C–D stretches of methoxyacetonitrile, deuterated, with 2 quanta

In methoxyacetonitrile (SMILES COCC#N), with the dihedral C–C–O–C near 70°, take 3 C–D bonds that share their C atom (with D in place of H), namely those of the CD₃ group, and no other motion. With Δrᵢ a bond's extension and Morse parameters a = (1.92, 1.96, 1.97) Å⁻¹, let xᵢ = aᵢΔrᵢ ∈ ℝ, pᵢ = −i∂/∂xᵢ and yᵢ = 1 − exp(−xᵢ). Masses, angles and B3LYP/def2-SVP force constants, rounded, give in cm⁻¹

H = 36p₁² + 37.6p₂² + 37.9p₃² − 3.41p₁p₂ − 3.44(p₁p₃ + p₂p₃) + 37000y₁² + 33400y₂² + 32600y₃² + 390y₁y₂ + 380y₁y₃ + 540y₂y₃.

With eigenvalues E₀ ≤ E₁ ≤ … counted by multiplicity, enclose the cluster E₄ to E₉, in which the bonds share 2 quanta. All claims are about this model, not about experiment.

Bounds, including derived ones and the highest Ritz value, are rounded outwards (lower ones down, upper ones up), and the fraction paid for each cross term is rounded up. Percentages come from the printed numbers.

Uncoupled, the Morse levels are 2308.246(v + ½) − 36(v + ½)² for bond 1, 2241.285(v + ½) − 37.6(v + ½)² for bond 2 and 2223.097(v + ½) − 37.9(v + ½)² for bond 3. In products of those states the cluster's diagonal energies are 7760.1 for |200⟩; 7762.5 for |110⟩; 7743.7 for |101⟩; 7616.8 for |020⟩; 7673.8 for |011⟩; 7578.6 for |002⟩. Moving one quantum gives elements such as ⟨200|H|110⟩ = −60.9, ⟨200|H|101⟩ = −61.1, ⟨110|H|101⟩ = −39.6, ⟨110|H|020⟩ = −60.8 and ⟨110|H|011⟩ = −44.3; for harmonic bonds 1 and 2 with a single quantum it would be −1.705·30.91 + 195/30.91 = −46.4, where 30.91 is the geometric mean of √(37000/36) and √(33400/37.6). The eigenvalues of this block are the usual local-mode estimate, and are not bounds.

To count levels, pay for each cross term out of its two squares (2|ab| ≤ a² + b²). That leaves (0.906, 0.907, 0.907) of the pᵢ² terms and (0.988, 0.985, 0.985) of the yᵢ² terms, so H is at least a sum of Morse oscillators with levels 2183.859(v + ½) − 32.616(v + ½)² for bond 1, 2118.453(v + ½) − 34.1032(v + ½)² for bond 2 and 2101.262(v + ½) − 34.3753(v + ½)² for bond 3. It gives E₄ ≥ 7172.7, which is 324 too low. But it has just 10 states with at most 2 quanta, and the lowest of the others, |003⟩, proves E₁₀ ≥ 9067.7.

That is 1228 above the highest Ritz value in those 10 products, 7839.33, so Temple's inequality, with that Ritz vector's variance, gives E₉ ≥ 7824.91. For the other levels it would divide by spacings inside the cluster. Lehmann's method needs only the outer gap: if (H − λ)(H − 9067.7) is negative on a j-dimensional space, then E_(10−j) > λ. The table gives the distance between Lehmann's and Ritz's bounds before rounding, for three levels and for the widest in the cluster, which is also given relative to the cluster's spread of 339.

quanta in the basis | functions | E₀ | E₄ | E₉ | widest | widest/spread | time
≤ 2 | 10 | 0.12 | 25 | 14 | 25 | 7.4% | 50 ms
≤ 4 | 35 | 0.0010 | 2.8 | 1.2 | 2.8 | 0.83% | 70 ms
≤ 6 | 84 | 1.2×10⁻⁵ | 0.031 | 0.020 | 0.031 | 0.0091% | 200 ms
≤ 8 | 165 | 4.4×10⁻⁷ | 0.00063 | 0.00038 | 0.00063 | 0.00019% | 500 ms

The best enclosures are 3356.45569 ≤ E₀ ≤ 3356.45570 and the following. The last column is the Ritz state's weight on products with all quanta in one bond, uncertified.

level | enclosure | block's eigenvalue | which is | weight
E₄ | [7496.27475, 7496.27538] | 7504.47 | too high | 0.58
E₅ | [7577.05624, 7577.05677] | 7583.17 | too high | 0.89
E₆ | [7669.23967, 7669.24020] | 7675.60 | too high | 0.62
E₇ | [7719.81657, 7719.81700] | 7723.96 | too high | 0.29
E₈ | [7805.27776, 7805.27814] | 7809.32 | too high | 0.11
E₉ | [7835.20895, 7835.20934] | 7838.93 | too high | 0.50

The same calculation encloses the lower clusters. The lowest 3 levels of a cluster span [175.88, 175.89] with 1 quantum and [172.96, 172.97] with 2. So for these C–D bonds the span provably shrinks from 1 to 2 quanta.

Gaps and ratios use the printed bounds unless stated. Intermediate decimals and uncertified values are each rounded from full precision.